A sum of squares for free fermions on an infinite orthogonal-dimer chain

The c are fermion operators, and n = c†c. The number of particles is free. H is the sum of h over all shifts of the site numbers by multiples of 4. Enclose the ground-state energy per cell, e₀, for
  (a) h = −n₂ − n₃ − (3c†₁c₂ + 3c†₁c₃ + 3c†₂c₃ + c†₂c₄ + c†₃c₄ + 3c†₄c₅ + h.c.)
  (b) h = −2n₁ − n₂ − n₃ + 2n₄ + (2c†₁c₂ + 2c†₁c₃ + c†₂c₃ − 3c†₂c₄ − 3c†₃c₄ + c†₄c₅ + h.c.)

Bounds are rounded outwards (lower ones down, upper ones up). Percentages come from the rounded numbers as printed.

(a) The aim is to write the energy as a constant plus squares A†A, whose means cannot be negative. H is unchanged by complex conjugation and shifts. Average the ground state over the group that these generate, and write ≃ between operators that then have equal means. Then h ≃ −n₂ − n₃ − 6c†₁c₂ − 6c†₁c₃ − 6c†₂c₃ − 2c†₂c₄ − 2c†₃c₄ − 6c†₄c₅. Take
  A₁ = 5c₄ − 6c₅ + 4c₆ − c₈
    A₁†A₁ = 25n₄ + 36n₅ + 16n₆ + n₈ − (30c†₄c₅ − 20c†₄c₆ + 5c†₄c₈ + 24c†₅c₆ − 6c†₅c₈ + 4c†₆c₈ + h.c.) ≃ 36n₁ + 16n₂ + 26n₄ − 48c†₁c₂ + 12c†₁c₄ − 8c†₂c₄ − 60c†₄c₅ + 40c†₄c₆ − 10c†₄c₈
  A₂ = 5c₄ − 6c₅ − 4c₆ + 8c₇ − c₈
    A₂†A₂ = 25n₄ + 36n₅ + 16n₆ + 64n₇ + n₈ − (30c†₄c₅ + 20c†₄c₆ − 40c†₄c₇ + 5c†₄c₈ − 24c†₅c₆ + 48c†₅c₇ − 6c†₅c₈ + 32c†₆c₇ − 4c†₆c₈ + 8c†₇c₈ + h.c.) ≃ 36n₁ + 16n₂ + 64n₃ + 26n₄ + 48c†₁c₂ − 96c†₁c₃ + 12c†₁c₄ − 64c†₂c₃ + 8c†₂c₄ − 16c†₃c₄ − 60c†₄c₅ − 40c†₄c₆ + 80c†₄c₇ − 10c†₄c₈
  A₃ = 3c†₁ + 4c†₂ + 4c†₃ + 3c†₄
    A₃†A₃ = 50 − 9n₁ − 16n₂ − 16n₃ − 9n₄ − (12c†₁c₂ + 12c†₁c₃ + 9c†₁c₄ + 16c†₂c₃ + 12c†₂c₄ + 12c†₃c₄ + h.c.) ≃ 50 − 9n₁ − 16n₂ − 16n₃ − 9n₄ − 24c†₁c₂ − 24c†₁c₃ − 18c†₁c₄ − 32c†₂c₃ − 24c†₂c₄ − 24c†₃c₄
  A₄ = 2c†₄ + 3c†₅ + 2c†₆ + 2c†₇ − c†₈
    A₄†A₄ = 22 − 4n₄ − 9n₅ − 4n₆ − 4n₇ − n₈ − (6c†₄c₅ + 4c†₄c₆ + 4c†₄c₇ − 2c†₄c₈ + 6c†₅c₆ + 6c†₅c₇ − 3c†₅c₈ + 4c†₆c₇ − 2c†₆c₈ − 2c†₇c₈ + h.c.) ≃ 22 − 9n₁ − 4n₂ − 4n₃ − 5n₄ − 12c†₁c₂ − 12c†₁c₃ + 6c†₁c₄ − 8c†₂c₃ + 4c†₂c₄ + 4c†₃c₄ − 12c†₄c₅ − 8c†₄c₆ − 8c†₄c₇ + 4c†₄c₈
Let W = 3A₁†A₁ + A₂†A₂ + 6A₃†A₃ + 10A₄†A₄, and compare it with the energy term by term:
operator | coefficient in W | in 60h
c†₁c₂ | 3·(−48) + 48 + 6·(−24) + 10·(−12) = −360 | −360
c†₁c₃ | −96 + 6·(−24) + 10·(−12) = −360 | −360
c†₂c₃ | −64 + 6·(−32) + 10·(−8) = −336 | −360
c†₂c₄ | 3·(−8) + 8 + 6·(−24) + 10·4 = −120 | −120
c†₃c₄ | −16 + 6·(−24) + 10·4 = −120 | −120
c†₄c₅ | 3·(−60) − 60 + 10·(−12) = −360 | −360
n₂ | 3·16 + 16 + 6·(−16) + 10·(−4) = −72 | −60
n₃ | 64 + 6·(−16) + 10·(−4) = −72 | −60
n₄ | 3·26 + 26 + 6·(−9) + 10·(−5) = 0 | 0
c†₄c₆ | 3·40 − 40 + 10·(−8) = 0 | 0
c†₄c₈ | 3·(−10) − 10 + 10·4 = 0 | 0
n₁ | 3·36 + 36 + 6·(−9) + 10·(−9) = 0 | 0
c†₁c₄ | 3·12 + 12 + 6·(−18) + 10·6 = 0 | 0
c†₄c₇ | 80 + 10·(−8) = 0 | 0
1 | 6·50 + 10·22 = 520 | 0
So 60h ≃ W − 520 + 12n₂ + 12n₃ − 24c†₂c₃. As ⟨W⟩ ≥ 0 and products of n's have means in [0, 1] and the other terms in [−½, ½], e₀ ≥ (−520 − 12)/60 = −133/15 ≥ −8.8667.

For an upper bound, take the state (unnormalized; a ket lists its sites' occupations, and its own creation operators stand in the order of those sites), repeated every four sites:
  3|1100⟩ + 4|1010⟩ + 4|1001⟩ + 3|0110⟩ + 3|0101⟩ on sites 4, 5, 6 and 7, with ⟨c†₅c₆⟩ = ⟨c†₅c₇⟩ = 12/59, ⟨c†₆c₇⟩ = ⟨n₆⟩ = ⟨n₇⟩ = 25/59, ⟨c†₄c₅⟩ = 24/59
The blocks are created one after another. Between two of them, hopping has mean 0, and densities are independent. This gives −12·(12/59) − 6·(25/59) − 6·(24/59) = −438/59 from the hopping and −2·(25/59) = −50/59 from the site terms. So ⟨h⟩ = −488/59 ≤ −8.2711.

Hence −8.8667 ≤ e₀ ≤ −8.2711, a gap of 8.0% of the energy that the trial state gains by hopping (7.424). A ring of 12 sites gives −8.365 (uncertified).

(b) Average as before. Then h ≃ −2n₁ − n₂ − n₃ + 2n₄ + 4c†₁c₂ + 4c†₁c₃ + 2c†₂c₃ − 6c†₂c₄ − 6c†₃c₄ + 2c†₄c₅. Take
  A₁ = 2c₁ + 4c₂ + 4c₃ − 7c₄ − c₅
    A₁†A₁ = 4n₁ + 16n₂ + 16n₃ + 49n₄ + n₅ + (8c†₁c₂ + 8c†₁c₃ − 14c†₁c₄ − 2c†₁c₅ + 16c†₂c₃ − 28c†₂c₄ − 4c†₂c₅ − 28c†₃c₄ − 4c†₃c₅ + 7c†₄c₅ + h.c.) ≃ 5n₁ + 16n₂ + 16n₃ + 49n₄ + 16c†₁c₂ + 16c†₁c₃ − 28c†₁c₄ − 4c†₁c₅ + 32c†₂c₃ − 56c†₂c₄ − 8c†₂c₅ − 56c†₃c₄ − 8c†₃c₅ + 14c†₄c₅
  A₂ = c₁ + c₄ + 3c₅ + 4c₆ + 4c₇ − 7c₈
    A₂†A₂ = n₁ + n₄ + 9n₅ + 16n₆ + 16n₇ + 49n₈ + (c†₁c₄ + 3c†₁c₅ + 4c†₁c₆ + 4c†₁c₇ − 7c†₁c₈ + 3c†₄c₅ + 4c†₄c₆ + 4c†₄c₇ − 7c†₄c₈ + 12c†₅c₆ + 12c†₅c₇ − 21c†₅c₈ + 16c†₆c₇ − 28c†₆c₈ − 28c†₇c₈ + h.c.) ≃ 10n₁ + 16n₂ + 16n₃ + 50n₄ + 24c†₁c₂ + 24c†₁c₃ − 40c†₁c₄ + 6c†₁c₅ + 8c†₁c₆ + 8c†₁c₇ − 14c†₁c₈ + 32c†₂c₃ − 56c†₂c₄ − 56c†₃c₄ + 6c†₄c₅ + 8c†₄c₆ + 8c†₄c₇ − 14c†₄c₈
  A₃ = c†₂ − c†₃
    A₃†A₃ = 2 − n₂ − n₃ + (c†₂c₃ + h.c.) ≃ 2 − n₂ − n₃ + 2c†₂c₃
  A₄ = 4c†₁ + 4c†₄ − 7c†₅ + c†₆ + c†₇ − 2c†₈
    A₄†A₄ = 87 − 16n₁ − 16n₄ − 49n₅ − n₆ − n₇ − 4n₈ − (16c†₁c₄ − 28c†₁c₅ + 4c†₁c₆ + 4c†₁c₇ − 8c†₁c₈ − 28c†₄c₅ + 4c†₄c₆ + 4c†₄c₇ − 8c†₄c₈ − 7c†₅c₆ − 7c†₅c₇ + 14c†₅c₈ + c†₆c₇ − 2c†₆c₈ − 2c†₇c₈ + h.c.) ≃ 87 − 65n₁ − n₂ − n₃ − 20n₄ + 14c†₁c₂ + 14c†₁c₃ − 60c†₁c₄ + 56c†₁c₅ − 8c†₁c₆ − 8c†₁c₇ + 16c†₁c₈ − 2c†₂c₃ + 4c†₂c₄ + 4c†₃c₄ + 56c†₄c₅ − 8c†₄c₆ − 8c†₄c₇ + 16c†₄c₈
  A₅ = 6c†₁ − 5c†₂ − 5c†₃ − 5c†₄ + c†₅
    A₅†A₅ = 112 − 36n₁ − 25n₂ − 25n₃ − 25n₄ − n₅ + (30c†₁c₂ + 30c†₁c₃ + 30c†₁c₄ − 6c†₁c₅ − 25c†₂c₃ − 25c†₂c₄ + 5c†₂c₅ − 25c†₃c₄ + 5c†₃c₅ + 5c†₄c₅ + h.c.) ≃ 112 − 37n₁ − 25n₂ − 25n₃ − 25n₄ + 60c†₁c₂ + 60c†₁c₃ + 60c†₁c₄ − 12c†₁c₅ − 50c†₂c₃ − 50c†₂c₄ + 10c†₂c₅ − 50c†₃c₄ + 10c†₃c₅ + 10c†₄c₅
Let W = 5A₁†A₁ + A₂†A₂ + 85A₃†A₃ + A₄†A₄ + 4A₅†A₅:
operator | in W | in 90h
c†₁c₂ | 5·16 + 24 + 14 + 4·60 = 358 | 360
c†₁c₃ | 5·16 + 24 + 14 + 4·60 = 358 | 360
c†₂c₃ | 5·32 + 32 + 85·2 − 2 + 4·(−50) = 160 | 180
c†₂c₄ | 5·(−56) − 56 + 4 + 4·(−50) = −532 | −540
c†₃c₄ | 5·(−56) − 56 + 4 + 4·(−50) = −532 | −540
c†₄c₅ | 5·14 + 6 + 56 + 4·10 = 172 | 180
n₁ | 5·5 + 10 − 65 + 4·(−37) = −178 | −180
n₂ | 5·16 + 16 + 85·(−1) − 1 + 4·(−25) = −90 | −90
n₃ | 5·16 + 16 + 85·(−1) − 1 + 4·(−25) = −90 | −90
n₄ | 5·49 + 50 − 20 + 4·(−25) = 175 | 180
c†₁c₄ | 5·(−28) − 40 − 60 + 4·60 = 0 | 0
c†₁c₅ | 5·(−4) + 6 + 56 + 4·(−12) = −6 | 0
c†₂c₅ | 5·(−8) + 4·10 = 0 | 0
c†₃c₅ | 5·(−8) + 4·10 = 0 | 0
c†₁c₆ | 8 − 8 = 0 | 0
c†₁c₇ | 8 − 8 = 0 | 0
c†₁c₈ | −14 + 16 = 2 | 0
c†₄c₆ | 8 − 8 = 0 | 0
c†₄c₇ | 8 − 8 = 0 | 0
c†₄c₈ | −14 + 16 = 2 | 0
1 | 85·2 + 87 + 4·112 = 705 | 0
So 90h ≃ W − 705 − 2n₁ + 5n₄ + 2c†₁c₂ + 2c†₁c₃ + 6c†₁c₅ − 2c†₁c₈ + 20c†₂c₃ − 8c†₂c₄ − 8c†₃c₄ + 8c†₄c₅ − 2c†₄c₈. Thus e₀ ≥ (−705 − 2 − 1 − 1 − 3 − 1 − 10 − 4 − 4 − 4 − 1)/90 = −368/45 ≥ −8.1778.

For an upper bound, take the state, repeated every four sites:
  3|1110⟩ + 2|1101⟩ − 2|1011⟩ + |0111⟩ on sites 1, 2, 3 and 4, with ⟨c†₁c₂⟩ = ⟨c†₁c₃⟩ = −1/9, ⟨c†₂c₃⟩ = −2/9, ⟨c†₂c₄⟩ = ⟨c†₃c₄⟩ = 1/3, ⟨n₁⟩ = 17/18, ⟨n₂⟩ = ⟨n₃⟩ = 7/9, ⟨n₄⟩ = 1/2
This gives 8·(−1/9) + 2·(−2/9) − 12·(1/3) = −16/3 from the hopping and −2·(17/18) − 2·(7/9) + 2·(1/2) = −22/9 from the site terms. So ⟨h⟩ = −70/9 ≤ −7.7777.

Hence −8.1778 ≤ e₀ ≤ −7.7777, a gap of 7.5% of the energy that the trial state gains by hopping (5.333). A ring of 12 sites gives −7.894.